Temple's inequality for an inverse-square-plus-linear potential in three dimensions

(a) A particle in three dimensions has H = −∇² + V with V = 2r + 10/r² (ħ²/2m = 1). E₀ is its lowest energy with angular momentum ℓ = 1. Enclose E₀ from the mean and variance of H in simple states, with a proved bound on the next level.
(b) As in (a), with V = 2r + 18/r² and ℓ = 3.

Bounds are rounded outwards (lower ones down, upper ones up), ρ is rounded down, and energy variances are rounded up. Gaps and percentages come from the rounded numbers as printed.

(a) Writing ψ = rYf(r), with Y a spherical harmonic, makes f a radial function in 5 dimensions, with ∇²f = f″ + 4f′/r and weight r⁴.

Let E₁ be the next level in this sector. The Kratzer potential V₀ = 10/r² − 16/r has levels eₙ = −64/(n + 4)². Since
  r(V − V₀ − 45/4) = 2r² − 45r/4 + 16 = 2(r − 45/16)² + 23/128 ≥ 0
min–max gives E₁ ≥ −64/25 + 45/4 = 869/100.

If E₁ ≥ ρ, then (H − E₀)(H − ρ) ≥ 0, so a state of mean energy η < ρ and variance σ² gives Temple's bounds η − σ²/(ρ − η) ≤ E₀ ≤ η. Take ρ = 139/16.

For f = φ = r⁴ e^(−7r/3), (H + 49/9)f = (2r + 28/r − 18/r²)φ. Averaging over the normalized φ², ⟨rⁿ⁺¹⟩/⟨rⁿ⟩ = 3(n + 13)/14, so ⟨1/r⁴⟩ = 4802/120285, ⟨1/r³⟩ = 343/4455, ⟨1/r²⟩ = 49/297, ⟨1/r⟩ = 7/18, ⟨r⟩ = 39/14 and ⟨r²⟩ = 117/14. Then
  (f, (H + 49/9)f) = ⟨2r + 28/r − 18/r²⟩ = 39/7 + 98/9 − 98/33 = 9349/693
  ‖(H + 49/9)f‖² = ⟨4r² + 112 − 72/r + 784/r² − 1008/r³ + 324/r⁴⟩ = 234/7 + 112 − 28 + 38416/297 − 38416/495 + 19208/1485 = 378590/2079
so η = −49/9 + 9349/693 = 5576/693 and σ² = 378590/2079 − (9349/693)² < 0.106. Thus E₀ ≥ 5576/693 − 0.106/(139/16 − 5576/693) > 7.880.

For f = (1 − r/6)φ with φ = r⁴ e^(−2r), (H − 8)f = (−r²/3 + 4r − 50/3 + 29/r − 18/r²)φ. Averaging over the normalized φ², ⟨rⁿ⁺¹⟩/⟨rⁿ⟩ = (n + 13)/4, so ⟨1/r⁴⟩ = 32/1485, ⟨1/r³⟩ = 8/165, ⟨1/r²⟩ = 4/33, ⟨1/r⟩ = 1/3, ⟨r⟩ = 13/4, ⟨r²⟩ = 91/8, ⟨r³⟩ = 1365/32 and ⟨r⁴⟩ = 1365/8. Then
  ‖f‖² = ⟨r²/36 − r/3 + 1⟩ = 91/288 − 13/12 + 1 = 67/288
  (f, (H − 8)f) = ⟨r³/18 − r² + 61r/9 − 43/2 + 32/r − 18/r²⟩ = 455/192 − 91/8 + 793/36 − 43/2 + 32/3 − 24/11 = 47/6336
  ‖(H − 8)f‖² = ⟨r⁴/9 − 8r³/3 + 244r²/9 − 458r/3 + 4696/9 − 3332/(3r) + 1441/r² − 1044/r³ + 324/r⁴⟩ = 455/24 − 455/4 + 5551/18 − 2977/6 + 4696/9 − 3332/9 + 524/3 − 2784/55 + 384/55 = 13/792
so η = 8 + (47/6336)/(67/288) = 11839/1474 and σ² = (13/792)/(67/288) − (47/1474)² < 0.0696. Thus E₀ ≥ 11839/1474 − 0.0696/(139/16 − 11839/1474) > 7.925.

So 7.925 ≤ E₀ ≤ 8.032, a gap of 6.9% of the height above the bottom of the well (1.55). Numerically (uncertified) E₀ ≈ 8.0178. On the same scale the lower bounds 7.880 and 7.925 miss it by 8.9% and 6.0%, and the upper bounds 8.047 and 8.032 by 1.9% and 0.92%. By Eckart's inequality the last state has a squared overlap of at least (ρ − η)/(ρ − E₀) ≥ (7731/11792)/(139/16 − 7.925) ≥ 0.85 with the true one.

(b) Writing ψ = r³Yf(r), with Y a spherical harmonic, makes f a radial function in 9 dimensions, with ∇²f = f″ + 8f′/r and weight r⁸.

The Kratzer potential V₀ = 18/r² − 24/r has levels eₙ = −144/(n + 6)². Since
  r(V − V₀ − 83/6) = 2r² − 83r/6 + 24 = 2(r − 83/24)² + 23/288 ≥ 0
min–max gives E₁ ≥ −144/49 + 83/6 = 3203/294.

Take ρ = 87/8.

For f = φ = r⁶ e^(−3r), (H + 9)f = (2r + 60/r − 60/r²)φ. Averaging over the normalized φ², ⟨rⁿ⁺¹⟩/⟨rⁿ⟩ = (n + 21)/6, so ⟨1/r⁴⟩ = 18/1615, ⟨1/r³⟩ = 3/95, ⟨1/r²⟩ = 9/95, ⟨1/r⟩ = 3/10, ⟨r⟩ = 7/2 and ⟨r²⟩ = 77/6. Then
  (f, (H + 9)f) = ⟨2r + 60/r − 60/r²⟩ = 7 + 18 − 108/19 = 367/19
  ‖(H + 9)f‖² = ⟨4r² + 240 − 240/r + 3600/r² − 7200/r³ + 3600/r⁴⟩ = 154/3 + 240 − 72 + 6480/19 − 4320/19 + 12960/323 = 361574/969
so η = −9 + 367/19 = 196/19 and σ² = 361574/969 − (367/19)² = 767/18411. Thus E₀ ≥ 196/19 − (767/18411)/(87/8 − 196/19) = 44396/4335 > 10.241.

So 10.241 ≤ E₀ ≤ 10.316, a gap of 3.1% of the height above the bottom of the well (2.44). Numerically (uncertified) E₀ ≈ 10.3070. On the same scale the lower bound misses it by 2.7%, and the upper by 0.37%. By Eckart's inequality this state has a squared overlap of at least (ρ − η)/(ρ − E₀) ≥ (85/152)/(87/8 − 10.241) ≥ 0.88 with the true one.